Exactly solvable pieces for the spin-1/2 Heisenberg model on the pendant-spin rutile net, J = (1/2, −1, 1, 1/2)

Spins 1/2 sit on the infinite rutile net with one extra site hanging from every site. Its 3D cell has twelve sites (A1, A2, B1 to B4, C1, C2, D1 to D4), and B1(1,−1,0) is B1 shifted by (1,−1,0) cells. Each cell's 18 bonds form four symmetry classes:
class 1, J₁ = 1/2: A1–B3, A1–B4, A2–B1(1,−1,0), A2–B2 (making three-site paths)
class 2, J₂ = −1: A1–B1, A1–B1(0,0,−1), A1–B2, A1–B2(0,0,−1), A2–B3(0,−1,0), A2–B3(0,−1,1), A2–B4(1,0,0), A2–B4(1,0,1) (making one-dimensional strands)
class 3, J₃ = 1: A1–C1, A2–C2 (to the pendant sites, making dimers)
class 4, J₄ = 1/2: B1–D1, B2–D2, B3–D3, B4–D4 (to the pendant sites, making dimers)
H = Σ J Sᵢ·Sⱼ counts each bond once, with ħ = 1. Bound the ground-state energy per site, e.

Decimal bounds are rounded outwards (lower ones down, upper ones up). Gaps and percentages come from the printed numbers.

Let cₖ be the mean of ⟨S·S⟩ over class k. The classes have 1/3, 2/3, 1/6 and 1/3 bonds per site, so e = (1/6)c₁ − (2/3)c₂ + (1/6)c₃ + (1/6)c₄. An operator inequality on a small piece, averaged over its symmetry copies, constrains c₁, c₂, c₃ and c₄ in any state. Minimizing e under such constraints gives a lower bound. A piece's sites are numbered as listed, and a sum of spins shares its letter with its quantum number.

Single bonds allow −3/4 ≤ c₁, c₂, c₃, c₄ ≤ 1/4, so e ≥ −13/24, with the optimum c = (−3/4, 1/4, −3/4, −3/4).

Stars.
(a) On the two-arm star {A1, B3, C1}, K = S₂+S₃ and T = S₁+K give S₁·K = (1/2)T(T+1) − (1/2)K(K+1) − 3/8, with minimum −1 at (K, T) = (1, 1/2) (next 0 at (0, 1/2), then 1/2 at (1, 3/2)). Its bonds 1–2 (class 1) and 1–3 (class 3) give c₁ + c₃ ≥ −1, which the last optimum's −3/2 violates.
By c₂ ≤ 1/4, c₄ ≥ −3/4 and (a), e = (2/3)(−c₂) + (1/6)c₄ + (1/6)(c₁ + c₃) ≥ −1/6 − 1/8 − 1/6 = −11/24, now at c = (−1/4, 1/4, −3/4, −3/4).

Complete multipartite pieces gain nothing, as c = (−1/4, 1/4, −3/4, −3/4) still satisfies the one inequality kept for these pieces: 4c₂ ≥ −2, from equal weights on the square {A1, A1(0,0,1), B1, B2} (opposite corners first).

Trial states give upper bounds.
Put A2, B3, B4, C1, D1 and D2 down and A1, B1, B2, C2, D3 and D4 up in every cell. Then 4 of 4, 0 of 8, 2 of 2 and 4 of 4 bonds are antiparallel, so c = (−1/4, 1/4, −1/4, −1/4) and e ≤ −7/24 < −0.2916.
On each antiparallel bond of class 3 or 4, with i up and j down, now apply exp(−2iθ SˣᵢSʸⱼ), and write s = sin θ, u = cos θ. These gates commute, and a partner of spin S shortens a site's mean spin by u^(2S). Summing 2S over a site's partners gives m = 1. With g = uᵐ⁻¹, a gated bond's ⟨S·S⟩ is multiplied by gᵢgⱼ + s(gᵢ + gⱼ), and any other's by u^(2S) for each partner that its ends don't share:
  c₁ = −(1/4)u²
  c₂ = (1/4)u²
  c₃ = −1/4 − (1/2)s
  c₄ = −1/4 − (1/2)s
At s = 0.4, c = (−0.21, 0.21, −0.45, −0.45) and e ≤ −13/40 = −0.325.
Or isolate the bonds {A1, C1} and {A2, C2} and the bonds {B1, D1}, {B2, D2}, {B3, D3} and {B4, D4}, repeated in every cell. Rotation-averaged ground states make all other bonds vanish. So e ≤ (−2 × 3/4 − 4 × 3/8)/12 = −1/4 = −0.25.

Each row keeps the pieces above it, except in the last column. Gaps run from the exact fractions above to the −13/40 of the gated state, relative to its magnitude.
pieces added | inequalities kept for these pieces (the strongest for each left side) | e ≥ | gap | e ≥ from these and single bonds
single bonds | 8 | −0.5417 | 67% | −0.5417
stars | 21 | −0.4584 | 41% | −0.4584
complete multipartite pieces | 1 | −0.4584 | 41% | −0.5417
Of the inequalities kept in all rows together, 20 aren't printed above, as no bound in the table needs them.

So −0.4584 ≤ e ≤ −0.3250. The gated state leaves slack 1/25 in c₂ ≤ 1/4, 3/10 in c₄ ≥ −3/4 and 17/50 in (a). Multiplied by 2/3, 1/6 and 1/6, that is 20.0%, 37.5% and 42.5% of the gap of 2/15. With e ≤ −13/40, single bonds and the lettered inequalities force c₂ ≥ 0.050; c₄ ≤ 0.050.